Chiral Rabi model with a Stark term and a Kerr term: which of two sectors lies lower

A doublet (σz = ±1, σ₊ = σ₋† = |↑⟩⟨↓|) couples to untruncated oscillators a and b. In units of a's quantum,
H = a†a + b†b + σz + 0.25σz a†a + 0.05a†²a² + 0.2(aσ₊ + a†σ₋) + 0.2(b†σ₊ + bσ₋).
E₁ is the lowest energy among the states that H connects to |0,0,↓⟩ (no quanta in a, none in b), and E₂ the same for |0,0,↑⟩. Enclose E₂ − E₁.

Bounds are rounded outwards (lower ones down, upper ones up), and pivots are rounded down. Gaps come from the printed numbers.

First sector. aσ₊ annihilates |0,0,↓⟩, and b†σ₊ and a†σ₋ alternately generate |0,0,↓⟩, |0,1,↑⟩, |1,1,↓⟩, |1,2,↑⟩, |2,2,↓⟩, …. In this chain d(n) = ⟨n|H|n⟩ and β(n) = ⟨n−1|H|n⟩², counting sites from 0.
|j,j,↓⟩: d(2j) = j + j − 1 − 0.25j + 0.05j(j−1) = 0.05j² + 1.7j − 1, β(2j) = 0.04j.
|j,j+1,↑⟩: d(2j+1) = j + (j+1) + 1 + 0.25j + 0.05j(j−1) = 0.05j² + 2.2j + 2, β(2j+1) = 0.04(j+1).
Thus d = −1, 2, 0.75, 4.25, 2.6, 6.6, 4.55, 9.05, … and β = 0, 0.04, 0.04, 0.08, 0.08, 0.12, 0.12, 0.16, ….

Second sector. bσ₋ annihilates |0,0,↑⟩, and a†σ₋ and b†σ₊ alternately generate |0,0,↑⟩, |1,0,↓⟩, |1,1,↑⟩, |2,1,↓⟩, |2,2,↑⟩, ….
|j,j,↑⟩: d(2j) = j + j + 1 + 0.25j + 0.05j(j−1) = 0.05j² + 2.2j + 1, β(2j) = 0.04j.
|j+1,j,↓⟩: d(2j+1) = (j+1) + j − 1 − 0.25(j+1) + 0.05j(j+1) = 0.05j² + 1.8j − 0.25, β(2j+1) = 0.04(j+1).
Thus d = 1, −0.25, 3.25, 1.6, 5.6, 3.55, 8.05, 5.6, … and β = 0, 0.04, 0.04, 0.08, 0.08, 0.12, 0.12, 0.16, ….

In the first sector, ψ = (20, −1) has Σψ² = 401 and Σdψ² = −400 + 2 = −398, and the links subtract 2(20√0.04) ≥ 8, so ⟨H⟩ ≤ (−398 − 8)/401 ≤ −1.012. For any weight q > 0, a link can lower the energy by at most qψ(n)² + (β/q)ψ(n−1)², by a completed square. So H ≥ diag R, with R(n) = d(n) − q(n) − β(n+1)/q(n+1) and q(0) = 0. In the second sector, q(2j) = 2.5j and q(2j+1) = 0.8(j+1) give
R(2j) = 0.05j² + 2.2j + 1 − 2.5j − 0.05 = 0.05j² − 0.3j + 0.95,
R(2j+1) = 0.05j² + 1.8j − 0.25 − 0.8(j+1) − 0.016 = 0.05j² + j − 1.066.
Beyond site 3, R(n) ≥ R(6) = 0.5 ≥ x = −0.293, so there the pivots of H − x, eliminated inwards by p(n) = d(n) − x − β(n+1)/p(n+1), are at least q(n). From q(4) = 5, rounding down:
p(3): 1.893 − 0.08/5 → 1.877
p(2): 3.543 − 0.08/1.877 → 3.5
p(1): 0.043 − 0.04/3.5 → 0.031
p(0): 1.293 − 0.04/0.031 → 0.002
All are positive, so E₂ ≥ −0.293 > −1.012 ≥ E₁.

Conversely, for E₂, ψ = (3, −20, 1) has Σψ² = 410 and Σdψ² = 9 − 100 + 3.25 = −87.75, and the links subtract 2(60√0.04 + 20√0.04) ≥ 32, so ⟨H⟩ ≤ (−87.75 − 32)/410 ≤ −0.292. For E₁, q(2j) = 1.6j and q(2j+1) = 1.6(j+1) give
R(2j) = 0.05j² + 1.7j − 1 − 1.6j − 0.025 = 0.05j² + 0.1j − 1.025,
R(2j+1) = 0.05j² + 2.2j + 2 − 1.6(j+1) − 0.025 = 0.05j² + 0.6j + 0.375.
Beyond site 3, R(n) ≥ R(4) = −0.625 ≥ x = −1.015, and from q(4) = 3.2:
p(3): 5.265 − 0.08/3.2 → 5.24
p(2): 1.765 − 0.08/5.24 → 1.749
p(1): 3.015 − 0.04/1.749 → 2.992
p(0): 0.015 − 0.04/2.992 → 0.001
Hence 0.719 ≤ E₂ − E₁ ≤ −0.292 + 1.015 = 0.723.

With more digits, and the two gaps' sum relative to the splitting of about 0.721:
last site kept | E₁ | E₂ | both gaps/splitting | decided | time
1 | [−1.01339, −1.01327] | [−0.297, −0.281] | 0.022 | yes | 6 ms
2 | [−1.0133763, −1.0133748] | [−0.29241, −0.29224] | 2.4e-4 | yes | 6 ms
3 | [−1.0133757175, −1.0133757132] | [−0.2923801, −0.2923789] | 1.7e-6 | yes | 7 ms
So 0.7209956 ≤ E₂ − E₁ ≤ 0.7209969 from the last row, against 0.75 without the coupling. The last row's upper states have ⟨a†a⟩ ≈ 5.84e-5, ⟨b†b⟩ ≈ 0.00451 and ⟨σz⟩ ≈ −0.991, against ⟨a†a⟩ ≈ 0.977, ⟨b†b⟩ ≈ 0.00325 and ⟨σz⟩ ≈ −0.947 (uncertified).

With the couplings scaled by λ:
λ | E₂ − E₁
0.25 | [0.748, 0.749]
0.5 | [0.742, 0.743]
0.75 | [0.733, 0.734]
1 | [0.720, 0.721]
1.25 | [0.705, 0.706]
1.5 | [0.687, 0.688]
2 | [0.644, 0.645]